How low can the energy of B₂H₆ go?

16 nonrelativistic electrons move in the continuum among 8 fixed point nuclei: two of charge 5 and six of charge 1. All Coulomb terms are included. E is the infimum of the ground-state energy, in hartrees, over all positions of the nuclei at which balls around them don't overlap, of radius 1 bohr for B and 0.6 bohr for H. Bound it by hand.

Final and intermediate bounds are rounded outwards (lower ones down, upper ones up) unless marked ≈, with the constant K rounded down. Gaps come from the printed bounds.

1. The united atom. Drop every repulsion, and give a nucleus of charge Z the share Z/16 of the kinetic energy. The Hamiltonian becomes an average of bare atoms of charge 16, whose shells fill as 2, 8, 6:
E ≥ −128·(2 + 8/4 + 6/9) = −1792/3 ≥ −597.4.

2. The nearest nucleus. The potential is linear in each nuclear charge, so at worst each is 0 or 5. By Baxter's inequality the whole potential energy is at least −Σ 11/dᵢ, where dᵢ is electron i's distance from the nearest nucleus. The kinetic energy at density ρ is at least K∫ρ^(5/3) (Lieb–Thirring), with K = 2.23 (Frank, Hundertmark, Jex and Nam), and Kρ^(5/3) − Wρ ≥ −cW₊^(5/2) with c = 0.4(0.6/K)^(3/2). Here c ≤ 0.0559. For W = 11/d − 11/0.3, ∫W₊^(5/2) ≤ 8·(5π²/4)·11^(5/2)·√0.3 ≤ 21700, so
E ≥ −0.0559·21700 − 16·11/0.3 ≥ −1799.7.

3. Neutral balls. By Lieb and Oxford, Σ 1/rᵢⱼ averages at least the Hartree energy D less 1.68∫ρ^(4/3). Since 1.68ρ^(4/3) ≤ 0.42ρ^(5/3) + 0.84²ρ/0.42, that costs 0.84²·16/0.42 = 26.88 and leaves K = 1.81, with c ≤ 0.0764. Replace D by its tangent at a set of spherical clouds, each of which screens one nucleus to W = Z(1 − r/R)²/r within a radius R that fits in its ball. By Newton's theorem the clouds' mutual energy cancels the nuclear repulsion. Each cloud's own energy is 2Z²/(3R), and ∫W^(5/2) = (2048π/693)Z^(5/2)√R.
B, with R = 0.89: 2·5²/(3·0.89) + 0.0764·(2048π/693)·5^(5/2)·√0.89 ≤ 56.14
H, with R = 0.6: 2·1²/(3·0.6) + 0.0764·(2048π/693)·1^(5/2)·√0.6 ≤ 1.661
So E ≥ −2·56.14 − 6·1.661 − 26.88 ≥ −149.2.

4. Separate atoms as the trial state. For this bound, take the filling 1s² 2p³, which needn't be the atom's own. Average over determinants and drop exchange. By Newton's theorem each pair repels by at most ⟨1/r⟩ of its later member, so each subshell sees a point charge Z* and can be hydrogenic. Within a nodeless one there is a further factor 1 − C(4n, 2n)/16ⁿ, at most 5/8 for 1s and 0.73 for 2p.
B 1s²: Z* = 5 − 5/16 = 4.6875, energy −2·4.6875²/2 ≤ −21.97
B 2p³: Z* = 5 − 2 − 0.73 = 2.27, energy −3·2.27²/8 ≤ −1.93
A hydrogen atom has −1/2.
Adding the atoms, E ≤ −2·23.9 − 6·1/2 = −50.8.

Result: −149.2 ≤ E ≤ −50.8. Relative to the trial state's total binding, 50.8, the gaps are 1076% (united atom), 3443% (Baxter and Lieb–Thirring) and 194% (neutral balls). Step 1 isn't extensive: for 3 copies of B₂H₆ the united atom gives −1152·(2 + 8/4 + 18/9 + 20/16) = −8352, below step 2's −5399.1.